The lowest π level of NH⁷⁺ at R = 1.3, by local energies

In atomic units and in the 3D continuum, one electron has h = −∇²/2 − 7/r₁ − 1/r₂, with the two centres fixed 1.3 apart. Bound its lowest energy E with angular momentum 1 about the axis.

Final and intermediate bounds are rounded outwards (lower ones down, upper ones up), with their coefficients and those of P rounded in the safe direction. Gaps come from the printed bounds.

1. The united atom. Giving the centres 7/8 and 1/8 of the kinetic energy makes h an average of two atoms of charge 8, whose lowest level here has n = 2: E ≥ −8²/8 = −8.

2. Separation. Put ξ = (r₁ + r₂)/1.3, η = (r₂ − r₁)/1.3, x = (1 − η)/2 and ψ = ρe^(iφ)·(ξ + c)^σ·e^(βη − pξ)P(x), with σ = 10.4/(2p) − 2. Then hψ/ψ + 2p²/1.3² = (GP/P − f)/(2r₁r₂), where y = 1/(ξ + c),
f = σ[2pc + σ + 3 − 2(p(c² − 1) + c(σ + 1))y + (σ − 1)(c² − 1)y²] and GP = x(1 − x)(4(p² − β²)P + 4βP′ − P″) + (1 − 2x)((4β − 7.8)P − 2P′).
By Barta's inequality, P > 0 and GP ≥ P·max f prove that h, at angular momentum 1, is at least −2p²/R², with R the distance between the centres. P comes from the power series, and a polynomial is nonnegative on [0, 1] if its coefficients' running sums are. Here ρ and φ are cylindrical coordinates.
At p = 2.419, σ = 10.4/4.838 − 2 ≈ 0.14965, and c = 0.807 gives f ≤ 1.0557 − 0.0251y + 0.0444y² ≤ 1.0557 for 0 < y ≤ 1/1.807.
With β = 1.8, P = 1 − 0.828x + 0.623x² has GP − 1.0557P = 0.0003 + 0.0055636x + 0.041964868x² + 6.933900044x³ − 6.508010012x⁴, with running sums 0.0003, 0.0058636, 0.047828468, 6.981728512, 0.4737185.
So E ≥ −2·2.419²/1.3² ≥ −6.9250.
At p = 2.407, σ = 10.4/4.814 − 2 ≈ 0.16037, and c = 0.8 gives f ≤ 1.1245 − 0.0198y + 0.0485y² ≤ 1.1285 for 0 < y ≤ 1/1.8.
With β = 1.8, P = 1 − 0.865x + 0.537x² − 0.141x³ + 0.095x⁴ has GP − 1.1285P = 0.0015 − 0.0002515x + 0.00637396x² − 0.007417908x³ + 1.182696412x⁴ − 0.211355344x⁵ − 0.97038662x⁶, with running sums 0.0015, 0.0012485, 0.00762246, 0.000204552, 1.182900964, 0.97154562, 0.001159.
So E ≥ −2·2.407²/1.3² ≥ −6.8564.

3. A trial state. Take ρe^(iφ)·e^(−2.34ξ)Y with Y = 1 + 2.2η + 3η² + 2η³. The volume element is (ξ² − η²)dξ dη. So for charges Z₁ and Z₂ and a decay rate w in ξ, ⟨h⟩ = 2⟨w²(ξ² − 1) + (1 − η²)Y′²/Y² − R(Z₁ + Z₂)ξ − R(Z₁ − Z₂)η⟩/(R²⟨ξ² − η²⟩), with separate averages over ξ and η. The prefactor is harmonic, so it only changes the weights. The weight (ξ² − 1)e^(−4.68ξ) on ξ > 1 gives ⟨ξ⟩ = 8113/5538 and ⟨ξ²⟩ ≈ 2.25211. Also
Y² = 1 + 4.4η + 10.84η² + 17.2η³ + 17.8η⁴ + 12η⁵ + 4η⁶ and (1 − η²)Y′² = 4.84 + 26.4η + 57.56η² + 45.6η³ − 26.4η⁴ − 72η⁵ − 36η⁶.
The weight (1 − η²)Y² has mean 25642/7875 on |η| < 1, and gives ⟨η⟩ = 7680/12821, ⟨η²⟩ ≈ 0.429544 and ⟨(1 − η²)Y′²/Y²⟩ = 32484/12821. So
⟨h⟩ ≈ 2(2.34²·1.25211 + 2.53366 − 10.4·1.46497 − 7.8·0.599017)/(1.3²(2.25211 − 0.429544)), and ⟨h⟩ ≤ −6.8297.

Result: −6.8564 ≤ E ≤ −6.8297. Relative to the trial state's total binding, 6.8297, the gaps are 17.1% (united atom), 1.4% (P of degree 2) and 0.39% (P of degree 4). Numerical separation gives −6.8461 (uncertified), 0.0103 above the lower bound and 0.0164 below the upper. At p = 2.407, the best functions of ξ and η would have max f ≈ 1.12546 and min GP/P ≈ 1.14111 (uncertified), where the proof has 1.1285 for both.
With the centres' own energy 7/1.3, the total lies between −1.4718 and −1.4450, at least 4.6532 above the separated limit −49/8.

Second case. One electron has h = −∇²/2 − 7/r₁ − 1/r₂, with the two centres fixed 2 apart.

1. The united atom. As in the last case.

2. Separation. Put ξ = (r₁ + r₂)/2, η = (r₂ − r₁)/2, x = (1 − η)/2 and ψ = ρe^(iφ)·(ξ + c)^σ·e^(βη − pξ)P(x), with σ = 16/(2p) − 2. Then hψ/ψ + 2p²/2² = (GP/P − f)/(2r₁r₂), where y = 1/(ξ + c),
f = σ[2pc + σ + 3 − 2(p(c² − 1) + c(σ + 1))y + (σ − 1)(c² − 1)y²] and GP = x(1 − x)(4(p² − β²)P + 4βP′ − P″) + (1 − 2x)((4β − 12)P − 2P′).
At p = 3.67, σ = 16/7.34 − 2 ≈ 0.17984, and c = 0.86 gives f ≤ 1.708 − 0.021y + 0.039y² ≤ 1.708 for 0 < y ≤ 1/1.86.
With β = 3, P = 1 − 0.86x + 0.93x² has GP − 1.708P = 0.012 + 0.00448x + 7.102944x² + 9.677324x³ − 16.624308x⁴, with running sums 0.012, 0.01648, 7.119424, 16.796748, 0.17244.
So E ≥ −2·3.67²/2² ≥ −6.7345.
At p = 3.651, σ = 16/7.302 − 2 ≈ 0.19118, and c = 0.858 gives f ≤ 1.8079 − 0.0224y + 0.0408y² ≤ 1.8079 for 0 < y ≤ 1/1.858.
With β = 3, P = 1 − 0.91x + 0.73x² + 0.11x³ has GP − 1.8079P = 0.0121 + 0.024393x + 0.02055336x² + 16.62462556x³ − 14.69790648x⁴ − 1.90511244x⁵, with running sums 0.0121, 0.036493, 0.05704636, 16.68167192, 1.98376544, 0.078653.
So E ≥ −2·3.651²/2² ≥ −6.6650.
At p = 3.639, σ = 16/7.278 − 2 ≈ 0.19841, and c = 0.857 gives f ≤ 1.8721 − 0.0240y + 0.0423y² ≤ 1.8721 for 0 < y ≤ 1/1.857.
With β = 3, P = 1 − 0.937x + 0.622x² − 0.137x³ + 0.219x⁴ has GP − 1.8721P = 0.0019 − 0.0005583x + 0.002050692x² + 0.005591456x³ + 8.286323544x⁴ − 4.470934896x⁵ − 3.716273196x⁶, with running sums 0.0019, 0.0013417, 0.003392392, 0.008983848, 8.295307392, 3.824372496, 0.1080993.
So E ≥ −2·3.639²/2² ≥ −6.6212.

3. A trial state. Take ρe^(iφ)·e^(−3.54ξ)Y with Y = 1 + 2.6η + 5η² + 10η³ + 8η⁴. The weight (ξ² − 1)e^(−7.08ξ) on ξ > 1 gives ⟨ξ⟩ = 15493/11918 and ⟨ξ²⟩ ≈ 1.734444. Also
Y² = 1 + 5.2η + 16.76η² + 46η³ + 93η⁴ + 141.6η⁵ + 180η⁶ + 160η⁷ + 64η⁸ and (1 − η²)Y′² = 6.76 + 52η + 249.24η² + 714.4η³ + 1284η⁴ + 1153.6η⁵ − 516η⁶ − 1920η⁷ − 1024η⁸.
The weight (1 − η²)Y² has mean about 15.222834 on |η| < 1, and gives ⟨η⟩ ≈ 0.7258482, ⟨η²⟩ ≈ 0.5632918 and ⟨(1 − η²)Y′²/Y²⟩ ≈ 4.863896. So
⟨h⟩ ≈ 2(3.54²·0.734444 + 4.863896 − 16·1.299966 − 12·0.7258482)/(2²(1.734444 − 0.5632918)), and ⟨h⟩ ≤ −6.5926.

Result: −6.6212 ≤ E ≤ −6.5926. Relative to the trial state's total binding, 6.5926, the gaps are 21.3% (united atom), 2.2% (P of degree 2), 1.1% (P of degree 3) and 0.43% (P of degree 4). Numerical separation gives −6.6114 (uncertified). At p = 3.639, the best functions of ξ and η would have max f ≈ 1.87014 and min GP/P ≈ 1.89271 (uncertified), where the proof has 1.8721 for both.
With the centres' own energy 7/2, the total lies between −3.1212 and −3.0926, at least 3.0038 above the separated limit −49/8.